Building the Kantorovich potential of four electrons on 10 sites of a square lattice

A finite lattice model has four electrons, at most one per site. The sites are A (1,0), B (1,1), C (2,1), D (1,2), E (2,2), F (1,3), G (2,3), H (0,4), J (1,4), K (2,4):

    A
    B C
    D E
    F G
  H J K

The Coulomb pair energy 36/r is rounded to w = 36, 25, 18, 16, 13, 12, 11, 10, 9, 9 at squared distances r² = 1, 2, 4, 5, 8, 9, 10, 13, 16, 17. The mean occupations are ρ = A 0.2, B 0.2, C 0.2, D 0.2, E 0.2, F 0.4, G 0.8, H 0.2, J 0.8, K 0.8. A plan is a mixture of configurations (lists of occupied sites) with these means, and V is the least mean repulsion of any plan. No quantum state with these occupations has less.

The pair energies are
   B  C  D  E  F  G  H  J  K
A 36 25 18 16 12 11  9  9  9
B    36 36 25 18 16 11 12 11
C       25 36 16 18 10 11 12
D          36 36 25 16 18 16
E             25 36 13 16 18
F                36 25 36 25
G                   16 25 36
H                      36 18
J                         36

Given any potential u on the sites, call a configuration's repulsion minus its sum of u its net energy. If c is the lowest of the 210 net energies, averaging gives V ≥ c + Σ u_i ρ_i. Start from the Hartree potential Σ_{j≠i} w_ij ρ_j, rounded: u = A 49, B 67, C 66, D 88, E 91, F 104, G 88, H 78, J 84, K 84. The lowest is EFHK, with c = 124 − 91 − 104 − 78 − 84 = −233, so V ≥ −233 + 334.2 = 101.2.

If every lowest configuration has at most k electrons in a set S, but ρ(S) > k, raising u on S by δ gains δ(ρ(S) − k), until a fuller configuration ties. Each step scans many sets for an S with a large gain. It lists the configurations that are lowest, then one that ties with them soonest and its present net energy.
1. S = GJK has ρ = 2.4 but gets 1 from EFHK. DGHK has 2 there, at 127 − 88 − 88 − 78 − 84 = −211, so δ = 22. Now u = (49, 67, 66, 88, 91, 104, 110, 78, 106, 106), c = −255, V ≥ 132.
2. S = ACFG has ρ = 1.6 but gets 1 from DGHK, EFHK. CGHK has 2 there, at 110 − 66 − 110 − 78 − 106 = −250, so δ = 5. Now u = (54, 67, 71, 88, 91, 109, 115, 78, 106, 106), c = −260, V ≥ 135.
3. S = AFGHJK has ρ = 3.2 but gets 3 from CGHK, CGJK, DGHK, EFHK. AFGJ has 4 there, at 129 − 54 − 109 − 115 − 106 = −255, so δ = 5. Now u = (59, 67, 71, 88, 91, 114, 120, 83, 111, 111), c = −275, V ≥ 136.
4. S = B has ρ = 0.2 but gets none from AFGJ, AFGK, AGJK, CGHK, CGJK, DGHK, EFHK. BGHK has 1 there, at 108 − 67 − 120 − 83 − 111 = −273, so δ = 2. Now u = (59, 69, 71, 88, 91, 114, 120, 83, 111, 111), c = −275, V ≥ 136.4.
5. S = DEJ has ρ = 1.2 but gets at most 1 from AFGJ, AFGK, AGJK, BGHK, BGJK, CGHK, CGJK, DGHK, EFHK. DGJK has 2 there, at 156 − 88 − 120 − 111 − 111 = −274, so δ = 1. Now u = (59, 69, 71, 89, 92, 114, 120, 83, 112, 111), c = −276, V ≥ 136.6.

The lowest configurations can now be mixed into ρ, and such a plan attains the bound:
probability | configuration | repulsion | sum of u
0.2 | AFGJ | 12 + 11 + 9 + 36 + 36 + 25 = 129 | 405
0.2 | BGJK | 16 + 12 + 11 + 25 + 36 + 36 = 136 | 412
0.2 | CGJK | 18 + 11 + 12 + 25 + 36 + 36 = 138 | 414
0.2 | DGJK | 25 + 18 + 16 + 25 + 36 + 36 = 156 | 432
0.2 | EFHK | 25 + 13 + 18 + 25 + 25 + 18 = 124 | 400
Hence V = 0.2·129 + 0.2·136 + 0.2·138 + 0.2·156 + 0.2·124 = 136.6, which is 30.28 below the mean field, Σ_{i<j} w_ij ρ_i ρ_j = 166.88. Relative to that 30.28, the gap was 117% initially, 15% after step 1, 2.0% after step 3 and 0.66% after step 4.

A state with this density exceeds V by its mean net energy above c. The next configurations are AFGK (1 above), BGHK (1 above), CFGJ (1 above), CGHK (1 above), ADGJ (2 above) and AGHK (2 above). So any state with this density, quantum or classical, whose repulsion is at most 136.7 has at least 90% of its probability on the seven lowest ones.